Rotational levels of ⁷⁹Br¹⁹F up to J = 80

For the ¹Σ⁺ state of ⁷⁹Br¹⁹F, let ρ = r/(1.768 Å) > 0 be the scaled bond length and z = 1 − 1/ρ. At rotational quantum number J, in cm⁻¹,

H_J = 0.3522(−d²/dρ² + J(J + 1)/ρ²) + V, V = 317700z² − 403000z³ − 496000z⁴ − 1458000z⁵ + 16000000z⁶.

The constant B = 0.3522 belongs to the reduced mass 15.312 u. V was fitted to CCSD(T)/def2-TZVPP energies from 1.57 to 2.10 Å (rms error 4 cm⁻¹ about its unrounded minimum) and made to keep a single well outside that range; the rounded numbers define H_J.

Bound the lowest eigenvalue E(J) for J ≤ 80, and the rotational constant B₀ = 0.3522⟨1/ρ²⟩ of the J = 0 state. All claims are about this model, not about experiment.

Bounds, including the coefficients of linear ones, the range of B₀'s percentage change and any figure marked "at least", are rounded outwards (lower ones down, upper ones up). Gaps and percentages come from the printed numbers.

By Sturm's theorem V ≥ 226060(z − 0.0004)² − 0.13 for all z < 1. The right side is Kratzer's potential, 226060/ρ² − 451939.2/ρ + 225879.1. Its 1/ρ² term joins the centrifugal one, leaving a Coulomb problem at any J. With g = 226060/0.3522 = 641851.221 and n = ½ + √(g + (J + ½)²),

E(J) ≥ 226060·0.9996²·(1 − g/n²) − 0.13.

At J = 0, n = 801.656334 and E ≥ 281.6; at J = 80, n = 805.690332 and E ≥ 2535.0. The curve 225000z², also under V and with its own g = 638841.567, gives a lower bound β on the next level when n is raised by 1.

Trial functions ρ^p exp(−bρ) have rational moments. For J = 0 take p = 947 and b = 945, so that (1894 − k)⟨zᵏ⁺¹⟩ = (4 − 2k)⟨zᵏ⟩ + k⟨zᵏ⁻¹⟩ and ⟨z⟩ = 0.00211, ⟨z²⟩ = 0.000530493, ⟨z³⟩ = 2.23×10⁻⁶, ⟨z⁴⟩ = 8.39×10⁻⁷, ⟨z⁵⟩ = 2.95×10⁻⁹ and ⟨z⁶⟩ = 2.21×10⁻⁹. The kinetic energy is 0.3522·945²/1893 = 166.151 and ⟨V⟩ = 168.538 − 0.900 − 0.416 − 0.004 + 0.035. The sum ε, rounded up below, is an upper bound, and with the variance σ² Temple's lower bound is ε − σ²/(β − ε).

J | Kratzer's bound | p | b | ε | σ² | β | Temple's bound
0 | 281.6 | 947 | 945 | 333.41 | 149 | 842.2 | 333.11
20 | 429.0 | 946.4 | 944 | 480.73 | 149 | 989.2 | 480.43
40 | 856.2 | 943.7 | 940 | 907.87 | 151 | 1415.1 | 907.56
60 | 1559.9 | 940.8 | 935 | 1612.54 | 153 | 2116.7 | 1612.22
80 | 2535.0 | 936.8 | 928 | 2590.90 | 155 | 3088.9 | 2590.57

At J = 80 the gap between the bounds, relative to the rotational energy 2257, is 2.5% with Kratzer's curve (200 ms) and 0.015% with Temple's (60 ms, given β). Mixing in the powers ρ^(p−2) to ρ^(p+2) gives [2590.81138, 2590.81158], or 8.9×10⁻⁶% (3 ms, given β, p and b), and with ρ^(p−4) to ρ^(p+4) the gap is 4.4×10⁻⁸% (6 ms). Those nine functions give 333.328451 ≤ E(0) ≤ 333.328452, 480.648321 ≤ E(20) ≤ 480.648322, 907.791579 ≤ E(40) ≤ 907.791580, 1612.454643 ≤ E(60) ≤ 1612.454644 and 2590.811544 ≤ E(80) ≤ 2590.811545.

H_J is linear in λ = J(J + 1), so E is a minimum of linear functions and concave in λ. It lies above the chord from λ = 0 to 6480, and below the line given by the J = 0 trial function, whose ⟨1/ρ²⟩ is 1890²/(1894·1893). For all 81 values of J at once,

333.328 + 0.348377λ ≤ E(J) ≤ 333.41 + 0.3509λ.

At J = 40 (λ = 1640) this reads 904.66628 ≤ E ≤ 908.886. The chord loses 3.1 there, against 52 for Kratzer's curve.

B₀ is the slope at λ = 0, so it lies between the slopes of the chords on either side. The operator is just as well defined for the unphysical λ = ±¼. Thirteen functions give E ≥ 333.240720066 at λ = −¼, E ≤ 333.328451709 at 0 and E ≥ 333.416183300 at ¼, so 0.35092636 ≤ B₀ ≤ 0.35092658. Zero-point motion thus changes the rotational constant of ⁷⁹Br¹⁹F by −0.3617% to −0.3615%. Dunham's first-order estimate, with ω = 2√(0.3522·317700) and a₁ = −403000/317700 − 2, is B + 3B²(1 + a₁)/ω = 0.3509382, too high by at least 1.1×10⁻⁵.

Concavity also makes the rigid rotor E(0) + B₀λ an upper bound. Its certified excess, beside the usual centrifugal estimate (0.3522²/317700)λ², is:

J | excess | estimate
20 | [0.069200, 0.069295] | 0.068875
40 | [1.05610, 1.05647] | 1.05014
60 | [5.26428, 5.26510] | 5.2303
80 | [16.5197, 16.5212] | 16.395

At J = 80 the estimate is too low by at least 0.12.

Gaps and ratios use the printed bounds unless stated. Intermediate decimals and uncertified values are each rounded from full precision.